Classical Heisenberg spins on the breathing kagome lattice, with J₁, J₂ and J₃

The infinite breathing kagome lattice has sites (0,0), (2,0), (0,2), repeated with periods (5,0) and (0,5), with metric R² = x² + xy + y². Each site has a classical unit vector S in three dimensions, and H = Σ J Sᵢ·Sⱼ, counting each pair once, with couplings labelled by symmetry class.

class | R² | example | pairs per site
1 | 4 | (0,0) to (2,0) | 1
2 | 9 | (−3,0) to (0,0) | 1
3 | 19 | (−3,0) to (0,2) | 2

Bound the ground-state energy per site, E₀, for (J₁, J₂, J₃) = (−5, −3, 4), (10, 7, 1), (−3, 1, 2) and (6, 1, −1).

Decimal bounds are rounded outwards (lower ones down, upper ones up). The field that saturates the spins is rounded up, and gaps come from the printed bounds.

The Luttinger–Tisza method relaxes |S| = 1 on every site to ⟨|S|²⟩ = 1 on average. The energy is then a quadratic form in Fourier modes, so E₀ ≥ min λ(k), where λ is the lowest eigenvalue of Λ = ½ Σ J e^(ik·r), summed over the separations r from one sublattice to another. Here k·r = ux + vy, and the sublattices are those of (0,0), (0,2) and (2,0). The nonzero upper entries are
Λ₁₂ = (1/2)J₁ e^(2iv) + (1/2)J₂ e^(−3iv) + (1/2)J₃(e^(i(5u−3v)) + e^(i(−5u+2v)))
Λ₁₃ = (1/2)J₁ e^(2iu) + (1/2)J₂ e^(−3iu) + (1/2)J₃(e^(i(2u−5v)) + e^(i(−3u+5v)))
Λ₂₃ = (1/2)J₁ e^(i(2u−2v)) + (1/2)J₂ e^(i(−3u+3v)) + (1/2)J₃(e^(i(2u+3v)) + e^(i(−3u−2v)))

Symmetric points of the zone, with some exact eigenvalues, are:
k₁ = (0°, 0°): (−J₁ − J₂ − 2J₃)/2 (×2), J₁ + J₂ + 2J₃
k₂ = (36°, 0°): (2J₃ − J₁ − J₂)/2, and two more
k₃ = (−24°, 24°): (2J₁ − J₂ − 2J₃)/2, (2J₂ − J₁ − 2J₃)/2, (4J₃ − J₁ − J₂)/2

For (−5, −3, 4), in terms of each class's mean C = ⟨Sᵢ·Sⱼ⟩, the energy per site is E = −5C₁ − 3C₂ + 8C₃ ≥ −16. A squared sum of the spins a, b, c, … of a cluster is never negative, and averaging it over the cluster's symmetry images constrains these means. Brackets give the classes of its pairs. Elaborate squares can do better than simple ones, but are listed only where they match the best bound from λ.
On the triangle a (−3,0), b (0,0), c (0,2) [bc in class 1; ab in 2; ac in 3], L₁ = ⟨|a − b + c|²⟩ = 3 − 2C₁ − 2C₂ + 2C₃ ≥ 0.
On the equilateral triangle a (5,0), b (0,2), c (2,5) [all pairs in class 3], ⟨|a + b + c|²⟩ = 3 + 6C₃, so L₂ = 1 + 2C₃ ≥ 0. So E + 9 = (3/2)L₁ + (5/2)L₂ + 2(1 − C₁) ≥ 0.
In floating point, λ = 0, −8.2426, −15/2 at the symmetric points. The least found is −8.2426, at k₂. A grid of N steps along each reciprocal period misses at most B(2π/N)²/8, where B sums bounds on Λ's second derivatives in those phases. With B = 299/25, the grids N = 8, 64, 8192 (refined only where needed, in interval arithmetic) each have the least λ = −8.2426, and so prove E₀ ≥ −9.17, −8.258, −8.2427, in 0.3 s.
Coplanar spins at azimuth k·r + φ on the site at r (one φ for each sublattice), with k = (48°, 24°), φ = (0°, −48°, −96°), all at polar angle 90° (as whenever none is given), have C = (1, −1/2, −1/2) and E = −15/2. Noncoplanar spins, optimized in the 12-site cell with periods (10,0), (0,10) (directions not listed), have C = (0.7214, 0.2500, −0.4857) and E ≤ −8.2426. So −8.2427 ≤ E₀ ≤ −8.2426. Relative to the size of the upper bound, the gaps were 94% (bonds), 9.2% (squares) and 0.0012% (Luttinger–Tisza, all from the grid and rounding). The lower bound used only ⟨|S|²⟩ = 1, so it holds for every mode. The uniform mode has eigenvalue 0, so at magnetization M, E ≥ −8.2427 + 8.2427M², and a field h ≥ 16.49, which adds −hM, saturates the spins.

For (10, 7, 1), E = 10C₁ + 7C₂ + 2C₃ ≥ −19.
On (0,−3), (−3,0), (0,0) [all pairs in class 2], ⟨|a + b + c|²⟩ = 3 + 6C₂, so L₃ = 1 + 2C₂ ≥ 0.
On (0,0), (2,0), (0,2) [all pairs in class 1], ⟨|a + b + c|²⟩ = 3 + 6C₁, so L₄ = 1 + 2C₁ ≥ 0. So E + 19/2 = L₂ + (7/2)L₃ + 5L₄ ≥ 0.
Here λ = −19/2, −15/2, −13/2 at the symmetric points. The least found is −19/2, at k₁.
Coplanar spins with k = (0°, 0°), φ = (0°, 120°, −120°) have C = (−1/2, −1/2, −1/2) and E = −19/2. So E₀ = −19/2. The gaps were 100% (bonds) and 0 (squares).

For (−3, 1, 2), E = −3C₁ + C₂ + 4C₃ ≥ −8. Better, E + 11/2 = 2L₂ + (1/2)L₃ + 3(1 − C₁) ≥ 0.
Here λ = −1, −4.7016, −11/2 at the symmetric points. The least found is −11/2, at k₃.
Coplanar spins with k = (24°, −24°), φ = (0°, 48°, −48°) have C = (1, −1/2, −1/2) and E = −11/2. So E₀ = −11/2. The gaps were 45% (bonds) and 0 (squares).

For (6, 1, −1), E = 6C₁ + C₂ − 2C₃ ≥ −9. Better, E + 11/2 = (1/2)L₃ + 3L₄ + 2(1 − C₃) ≥ 0.
Here λ = −5/2, −9/2, −11/2 at the symmetric points. The least found is −11/2, at k₃.
Coplanar spins with k = (24°, −24°), φ = (0°, 168°, −168°) have C = (−1/2, −1/2, 1) and E = −11/2. So E₀ = −11/2. The gaps were 64% (bonds) and 0 (squares).